A Landau-level droplet of six bosons at L = 37 with V₀ and V₂ repulsion: bounds from smaller clusters

Six bosons in the plane are restricted to one Landau level, with orbitals of angular momentum 0, 1, 2, … and total angular momentum L = 37, which leaves 2,702 states. A pair of relative angular momentum m (even) has the energy V_m = 1 at m = 0, 0.25 at m = 2 and 0 beyond. Bound the least interaction energy E.

Bounds are rounded outwards (lower ones down, upper ones up). Gaps come from the printed numbers.

The energy is Σ V_m n_m, where n_m ≥ 0 is the mean number of pairs with that m, so conditions on the n_m bound it from below. The m of the 15 pairs sum to 6/2 times the part of L that isn't in the centre of mass, so Σ m n_m ≤ 6·37/2 = 111, a mean m ≤ 37/5. That allows n₄ = 15, so it gives only E ≥ 0.

The guiding-centre structure factor at wave number √x is a mean square. Averaged over directions, that says S(x) = 3 exp(x/2) + Σ n_m L_m(x) ≥ 0, with Laguerre's L_m. With the first term rounded up, that optimum has S(0.8) ≈ 4.48 + 15·(−0.604) ≈ −4.6. Imposing it at 19 points up to x = 5 moves the optimum to n₄ ≈ 9.17, n₆ ≈ 1.65, n₁₄ ≈ 1.26 and n₁₆ ≈ 2.92, and gains nothing.

Clusters give another bound. Let e_k(M) be the least energy of k particles with angular momentum M. Any k of the six have the same energy per pair as the whole, and a mean internal M ≤ 37(k − 1)/5, so the lower convex hull of e_k over all M ≤ 37 bounds that energy. Only M near the mean are listed, but the hull also takes in the others, bounded by diagonalization or by the hull for k − 1.
k = 3, mean M ≤ 74/5: the bound on e₃(12) is already 0, so there is no gain.
k = 4, mean M ≤ 111/5: for M = 18 to 27, e₄ ≥ 0.2756, 0.2756, 0.0798, 0.0798, 0.0798, 0.0798, 0, 0, 0, 0. The hull rests on M = 20 and 24, so E ≥ (15/6)·[(9/20)·0.0798 + (11/20)·0] ≥ 0.08.
k = 5, mean M ≤ 148/5: for M = 25 to 34, e₅ ≥ 0.5354, 0.5354, 0.4684, 0.4028, 0.4028, 0.2467, 0.2467, 0.1963, 0.1963, 0.1942. The hull rests on M = 25 and 30, so E ≥ (15/10)·[(2/25)·0.5354 + (23/25)·0.2467] ≥ 0.40.

From above, the best single configuration, in the orbitals 0² 7³ 16¹ (exponents are occupations), has n₀, n₂, …, n₁₄ ≈ 1.90, 2.90, 3.89, 1.41, 1.30, 1.10, 0.56, 0.65 and, from all its unrounded n_m, E ≤ 2.63. Diagonalization gives 0.08, 2.90, 4.15, 2.03, 1.25, 1.12, 1.27, 1.10 and E ≤ 0.81, with two units of L in the centre of mass.
bound | largest matrix | E ≥ | gap/0.81 | time
pairs | 1 | 0.00 | 100% | –
pairs and S(x) | 1 | 0.00 | 100% | 30 ms
k = 3 | 40 | 0.00 | 100% | 10 ms
k = 4 | 225 | 0.08 | 90% | 40 ms
k = 5 | 1342 | 0.40 | 51% | 2 s

For L = 34 to 39, the best of these methods, rerun at each L (reaching k = 5, 5, 5, 5, 5 and 4, with clusters capped at 1,600 states), put E in [0.61, 1.00], [0.54, 0.81], [0.47, 0.81], [0.40, 0.81], [0.34, 0.76], [0.02, 0.65].